Levels of the one-dimensional well 1/(1 + x⁸), from integrals of the potential

On the whole line, H = −d²/dx² − g v(x), with v = 1/(1 + x⁸). Write its levels as −κ², with κ₁ > κ₂ > …. Bound κ₁ for g = 0.3, 1, 2.2, 4, 8 and 20, using only integrals of v and its derivatives. Relative errors are in brackets.

Bounds are rounded outwards (lower ones down, upper ones up). Percentages come from the printed numbers.

The Faddeev–Zakharov trace identities say that Σκ = I₁ + m₀, Σκ³ = I₃ − 3m₂, Σκ⁵ = I₅ + 5m₄ and Σκ⁷ = I₇ − 7m₆. The I are the Korteweg–de Vries integrals below, and mₙ = −∫₀^∞ kⁿ ln|t(k)| dk/π, where t is the transmission amplitude. Since |t| ≤ 1, the mₙ are moments of a positive measure, and dropping them gives bounds that alternate in direction.

Here v′ = −8x⁷/(1 + x⁸)² and v″ = 8x⁶(9x⁸ − 7)/(1 + x⁸)³. Over the whole line, and enclosed in interval arithmetic,
∫v ≈ 2.0523443
∫v² ≈ 1.795801
∫v³ ≈ 1.6835637
∫v⁴ ≈ 1.613415
∫v′² ≈ 2.693702
∫vv′² ≈ 1.431029
∫v″² ≈ 36.82034

I₁ = (1/4)∫gv ≈ 0.5130861g
I₃ = (3/16)∫g²v² ≈ 0.3367127g²
I₅ = (5/32)∫(g³v³ − g²v′²/2) ≈ 0.2630568g³ − 0.2104455g²
I₇ = (35/256)∫(g⁴v⁴ − 2g³vv′² + g²v″²/5) ≈ 0.2205841g⁴ − 0.3912970g³ + 1.006806g²

For g ≤ 2.2 there is exactly one level: I₁ > 0 requires one, a wall at x = 0 removes at most one, and a validated node count finds none on either side of it. So κ₁ lies above I₁ and I₅^(1/5) (if I₅ > 0), and below I₃^(1/3) and I₇^(1/7). Cauchy–Schwarz does better: m₂² ≤ m₀m₄ raises the lower bound, and m₄² ≤ m₂m₆ lowers the upper one. Errors are measured from the middle of the node count's interval.
- g = 0.3: the four integrals are about 0.153926, 0.0303041, −0.0118376 and 0.0818343. So κ₁ is above 0.153 (41%), and below 0.312 (21%) and 0.700 (172%). Cauchy–Schwarz leaves 0.181 (30%) to 0.305 (18%), and node counting gives 0.2576 < κ₁ < 0.2577.
- g = 1: the four integrals are about 0.513086, 0.336713, 0.0526113 and 0.836093. So κ₁ is above 0.513 (24%) and 0.554 (18%), and below 0.696 (3.6%) and 0.975 (45%). Cauchy–Schwarz leaves 0.624 (7.1%) to 0.688 (2.4%), and node counting gives 0.6717 < κ₁ < 0.6718.
- g = 2.2: the four integrals are about 1.12879, 1.62969, 1.78247 and 5.87373. So κ₁ is above 1.128 (2.9%) and 1.122 (3.4%), and below 1.177 (1.3%) and 1.29 (11%). Cauchy–Schwarz leaves 1.1519 (0.83%) to 1.1668 (0.45%), and node counting gives 1.16154 < κ₁ < 1.16155.

With any number of levels, κ₁³ ≤ I₃, κ₁⁷ ≤ I₇ and κ₁² ≥ I₅/I₃. If κ₁³ has to exceed I₃/2, then κ₁⁵ + (I₃ − κ₁³)^(5/3) ≥ I₅ is stronger.
- g = 4: the four integrals are about 2.05234, 5.38740, 13.4685 and 47.5354. So κ₁ is below 1.754 (3.4%) and 1.737 (2.4%), and above 1.58 (6.9%) and 1.665 (1.9%). As I₁ exceeds the best upper bound, there are at least two levels. Node counting gives 1.6970 < κ₁ < 1.6971, and numerically κ ≈ 1.697 and 0.6482, whose cubes make up 96% of I₃.
- g = 8: the four integrals are about 4.10469, 21.5496, 121.217 and 767.604. So κ₁ is below 2.79 (9.1%) and 2.584 (1.1%), and above 2.37 (7.3%) and 2.540 (0.64%). As I₁ exceeds the best upper bound, there are at least two levels. Node counting gives 2.5563 < κ₁ < 2.5564, and numerically κ ≈ 2.556 and 1.677, whose cubes make up 99% of I₃.
- g = 20: the four integrals are about 10.2617, 134.685, 2020.28 and 32565.8. So κ₁ is below 5.13 (21%) and 4.42 (4.1%), and above 3.87 (8.9%). As I₁ exceeds twice the best upper bound, there are at least three levels. Node counting gives 4.247 < κ₁ < 4.248, and numerically κ ≈ 4.247, 3.559, 2.336 and 0.2604, whose cubes make up 99.8% of I₃.